Choosing moments to bound the energy of an acyclic C₁₁H₁₃ anion in the Hubbard model

The neutral parent is C₁₁H₁₃, with the SMILES [CH2]C(=C)C=CC(C=C)=CC=C. Its 11 carbons, numbered in that order, have one π orbital each, and the 10 bonds are 1–2–3, 4–5–6–7–8, 9–10–11, 2–4 and 6–9. The Hamiltonian is H = −t Σ hᵢⱼ + U Σ nᵢ↑nᵢ↓, where hᵢⱼ = Σσ (c†ᵢσ cⱼσ + h.c.) hops along a bond. Here t = 1 and U = 1.5, so energies are in units of t.

E₀ is the lowest energy of this finite lattice model with 12 π electrons. Which of 12 families of constraints raise a lower bound on it most?

Bounds are rounded outwards (lower ones down, upper ones up), and in the table of candidates, shares between 1.5% and 2% are rounded down. Unless stated otherwise, gaps and percentages come from the printed numbers.

The Hückel levels are ±2.091, ±1.756, ±1.291, ±0.871, ±0.342 and 0, so 12 free electrons close a shell below a gap of 0.342, at a total of −12.70. With the interaction, the best determinant found, with Sᶻ = 1, gives E₀ ≤ −7.7786, and a Lanczos vector of spin 0 over 213,444 determinants gives E₀ ≤ −8.1743. Their difference, 0.3957, serves as the correlation energy.

A ground state makes the matrix ⟨A†B⟩ positive semidefinite for A, B in any list of operators, and has ⟨A†(Σnᵢ − 12)⟩ = 0, so the least ⟨H⟩ under these conditions is a lower bound. The first list has 1, cᵢσ, nᵢ, nᵢ↑nᵢ↓, cᵢ↑cᵢ↓, the spins Sᵢ and their adjoints. Averaging over spin rotations and the symmetry (1↔3) leaves 341 unknown moments, and the bound is −11.2039. No state has the optimal moments found. They make atom 2 empty, single and double with probabilities p₀ = 0.000, p₁ = 1.000 and p₂ = 0.000, for which Cauchy–Schwarz limits √(⟨h₁₂⟩² + ⟨h₂₃⟩² + ⟨h₂₄⟩²) to √(8p₁)(√p₀ + √p₂) = 0.00, yet they have √(1.285² + 1.285² + 0.822²) = 1.99.

At atom 2 the equations of motion are
  [c₂↑, H] = −c₁↑ − c₃↑ − c₄↑ + 1.5n₂↓c₂↑,
  [n₂↓c₂↑, H] = 1.5n₂↓c₂↑ − (n₂↓c₁↑ − S⁻₂c₁↓ + c†₁↓c₂↑c₂↓) − (n₂↓c₃↑ − S⁻₂c₃↓ + c†₃↓c₂↑c₂↓) − (n₂↓c₄↑ − S⁻₂c₄↓ + c†₄↓c₂↑c₂↓).
They suggest some of these 12 candidates, each taken together with adjoints, spin-rotated images and i ↔ j:
- Hubbard operators: nᵢ↓cᵢ↑ on the 11 atoms
- hops: Σσ c†ᵢσ cⱼσ on the 10 bonds
- triplet pairs: cᵢ↑cⱼ↑ on the 10 bonds
- spin-dressed electrons: Sᶻᵢcⱼ↑ + S⁻ᵢcⱼ↓ on the 10 bonds
- charge-dressed electrons: nᵢcⱼ↑ on the 10 bonds
- pair-dressed holes: c†ⱼ↓cᵢ↑cᵢ↓ on the 10 bonds
- spin twists: Sᵢ×Sⱼ on the 10 bonds
- assisted hops: Σσ (nᵢ,−σ − ½)c†ᵢσ cⱼσ on the 10 bonds
- distant spin dressings: Sᶻᵢcₖ↑ + S⁻ᵢcₖ↓ on the 11 pairs i, k two bonds apart
- distant hops: c†ᵢσ cₖσ′ on the 11 pairs i, k two bonds apart
- two-site density matrices: ρ ⪰ 0 on the 10 bonds
- three-site density matrices: ρ ⪰ 0 on the 11 connected triples

Each round tries every candidate left. The table gives the share of the remaining gap that it closes, and the best is kept. A row ends when its family is kept, and too large means over 3500 moments. Nothing tried in round 6 reaches 2%, so we stop there. Figures for sets whose bounds aren't printed use unrounded values.

candidate | round 1 | round 2 | round 3 | round 4 | round 5 | round 6
Hubbard operators | 82%
hops | 37% | 0% | 1.5% | 1% | 3% | 1.7%
triplet pairs | 0% | 0% | 0% | 0% | 0% | 0%
spin-dressed electrons | 0% | 52%
charge-dressed electrons | 50% | 16% | 14% | 12% | 11% | too large
pair-dressed holes | 55% | 8% | 11% | 10% | 19%
spin twists | 0% | 0% | 0.2% | 0.2% | 0.2% | 0%
assisted hops | 43% | 0.5% | 2% | 1% | <0.1% | 0.1%
distant spin dressings | 0% | 43% | 39%
distant hops | 0% | 0.1% | 5% | 0.1% | 0% | 0%
two-site density matrices | 41% | 4% | 4% | 1% | 0% | 0%
three-site density matrices | 72% | 43% | 33% | 22%

round | added | moments | largest block | seconds for the kept set | E₀ ≥ | gap/correlation energy
1 | Hubbard operators | 478 | 20 | 0.2 | −8.7112 | 136%
2 | spin-dressed electrons | 908 | 38 | 0.9 | −8.4329 | 65%
3 | distant spin dressings | 1618 | 57 | 3.6 | −8.3311 | 40%
4 | three-site density matrices | 2128 | 57 | 8.4 | −8.2970 | 31%
5 | pair-dressed holes | 2881 | 75 | 15 | −8.2743 | 25%

The spin-dressed electrons work together with the Hubbard operators: they raise the bound by under 0.001 in round 1, but by 0.2783 in round 2. Once the Hubbard operators are in, the gain from three-site density matrices falls from 2.174 to 0.229. Leaving one family out of the final set multiplies its gap by 2.1 (Hubbard operators), 1.85 (spin-dressed electrons), 1.44 (distant spin dressings), 1.41 (three-site density matrices) and 1.23 (pair-dressed holes).

Here are some uncertified moments of the optima found, beside the symmetry-averaged trial state's. Spin correlations are left out where the energy needn't fix them yet.

moment | round 1 | round 2 | round 5 | trial state
⟨n₁⟩ | 1.111 | 1.146 | 1.188 | 1.397
⟨n₂⟩ | 1.073 | 1.089 | 1.074 | 1.109
⟨n₄⟩ | 1.093 | 1.079 | 1.076 | 0.998
⟨n₅⟩ | 1.077 | 1.070 | 1.071 | 1.044
⟨n₆⟩ | 1.090 | 1.088 | 1.080 | 1.005
⟨n₇⟩ | 1.062 | 1.039 | 1.027 | 1.001
⟨n₈⟩ | 1.088 | 1.074 | 1.060 | 1.003
⟨n₁↑n₁↓⟩ | 0.152 | 0.205 | 0.252 | 0.433
⟨n₂↑n₂↓⟩ | 0.249 | 0.252 | 0.249 | 0.274
⟨n₄↑n₄↓⟩ | 0.198 | 0.214 | 0.221 | 0.188
⟨n₅↑n₅↓⟩ | 0.209 | 0.220 | 0.227 | 0.216
⟨n₆↑n₆↓⟩ | 0.224 | 0.242 | 0.245 | 0.207
⟨n₇↑n₇↓⟩ | 0.211 | 0.204 | 0.201 | 0.186
⟨n₈↑n₈↓⟩ | 0.185 | 0.192 | 0.193 | 0.168
⟨h₁₂⟩ | 1.233 | 1.202 | 1.189 | 1.215
⟨h₂₄⟩ | 0.856 | 0.873 | 0.892 | 0.835
⟨h₄₅⟩ | 1.418 | 1.434 | 1.429 | 1.538
⟨h₅₆⟩ | 0.989 | 1.002 | 1.002 | 0.903
⟨h₆₇⟩ | 0.920 | 0.932 | 0.896 | 0.828
⟨h₆₉⟩ | 1.136 | 1.136 | 1.178 | 1.348
⟨h₇₈⟩ | 1.605 | 1.605 | 1.635 | 1.697
⟨S₁·S₂⟩ | – | −0.214 | −0.188 | −0.169
⟨S₂·S₄⟩ | – | −0.112 | −0.100 | −0.084
⟨S₄·S₅⟩ | – | −0.293 | −0.284 | −0.324
⟨S₅·S₆⟩ | – | −0.148 | −0.135 | −0.105
⟨S₆·S₇⟩ | – | −0.132 | −0.108 | −0.090
⟨S₆·S₉⟩ | – | −0.165 | −0.178 | −0.248

With the multipliers checked in interval arithmetic, the families kept give −8.2743 ≤ E₀ ≤ −8.1743. For other values of U, here is the bracket with the first list and Hubbard operators, and the share of it that one more family closes.

U | 1 | 2 | 4 | 8 | 16
E₀ ≤ | −9.567 | −6.939 | −2.852 | 3.142 | 12.459
E₀ ≥ | −9.860 | −7.655 | −4.066 | 1.520 | 10.681
hops | 0% | 0% | 0% | 0% | 0%
triplet pairs | 0% | 0% | 0% | 0% | 0%
spin-dressed electrons | 60% | 51% | 50% | 51% | 54%
charge-dressed electrons | 21% | 15% | 16% | 23% | 39%
pair-dressed holes | 12% | 7% | 5% | 4% | 3%
spin twists | 0% | 0% | 0% | 0% | 0%
assisted hops | 0.3% | 1% | 4% | 23% | 54%
distant spin dressings | 52% | 40% | 35% | 31% | 29%
distant hops | 2% | 0% | 0% | 0% | 0%
two-site density matrices | 8% | 4% | 11% | 32% | 59%
three-site density matrices | 44% | 44% | 53% | 66% | 80%